Inner projections for two charged anyons with statistics parameter 2/3 in a trap

Two anyons in a plane gain the phase exp(iπα), α = 2/3, on exchange, and their wavefunction vanishes at contact. They have H = ½(p₁² + p₂² + r₁² + r₂²) + V in oscillator units, with V = 5/r at distance r. E is the second level with relative angular momentum −2 + α and an unexcited centre of mass.

Bounds are rounded outwards (lower ones down, upper ones up). Gaps come from the printed numbers.

Write the state as f(r) times the free r^(4/3) exp(−r²/4). On f, H = 10/3 + K + V, and means ⟨…⟩ have the weight r^(11/3) exp(−r²/2). Here Krᵏ = k rᵏ − k(k + 8/3) rᵏ⁻², so Kr = −(11/3)/r + r, Kr² = −28/3 + 2r² and Kr³ = −17r + 3r³. Its levels are 0, 2, 4, 6, 8, … ⟨Krᵏ⟩ = 0 and ⟨r⟩ = μ = √2 Γ(17/6)/Γ(7/3) ≈ 2.048363 give ⟨r⁻¹⟩ = (3/11)μ, ⟨r²⟩ = 14/3, ⟨r³⟩ = (17/3)μ, ⟨r⁴⟩ = 280/9, ⟨r⁵⟩ = (391/9)μ, ⟨r⁶⟩ = 7280/27 and ⟨r⁷⟩ = (11339/27)μ.

Schwarz's inequality gives V ≥ |g⟩⟨g|/⟨g²/V⟩ for any g. Choosing g = (K − ε)f makes this weaker repulsion solvable: it lifts as many of K's levels above ε as the quadratic form G = ⟨fg⟩ + ⟨g²/V⟩ has negative directions. Try f = 1 − (3/14)r², with Kf = 2 − (3/7)r² and 1/V = r/5:
⟨f²⟩ = ⟨1 − (3/7)r² + (9/196)r⁴⟩ = 1 − 2 + 10/7 = 3/7
⟨rf²⟩ = ⟨r − (3/7)r³ + (9/196)r⁵⟩ = μ − (17/7)μ + (391/196)μ = (111/196)μ.
So G ≈ 0.23201(ε − 2)² − 0.42857(ε − 2), negative from 2.000 to 3.847. Hence E − 10/3 ≥ 3.847.

At ε = 4.231, two of three levels must be lifted:
f = 1 + 1.15r − 1.4r² + 0.282r³
g ≈ −4.21667/r + 8.83567 − 8.50965r + 3.1234r² − 0.347142r³ (used unrounded)
⟨fg⟩ ≈ −0.2759
⟨g²/V⟩ ≈ 0.2126;
f = 1 − 0.975r + 2.82r² − 0.947r³
g = 3.575/r − 30.551 + 19.249225r − 6.29142r² + 1.165757r³
⟨fg⟩ ≈ −24.4694
⟨g²/V⟩ ≈ 24.4642.
G ≈ [[−0.0633, −0.00116], [−0.00116, −0.0052]] is negative definite, so E − 10/3 ≥ 4.231. Bazley's projection on 2, 3, 4, 8 and 16 of K's eigenfunctions gives 4.000, 4.2286, 4.2313, 4.2354 and 4.23670.

Building f from the first n of 1, r, r², …, with Rayleigh–Ritz in the same, encloses E − 10/3. Gaps are relative to V's shift of this level, about 2.24.
n | lower | upper | gap | time
3 | 3.99 | 4.36 | 17% | 10 ms
4 | 4.2315 | 4.2398 | 0.37% | 10 ms
6 | 4.237176647 | 4.237176664 | 7.6×10⁻⁷% | 20 ms
So 7.570509980 ≤ E ≤ 7.570509998.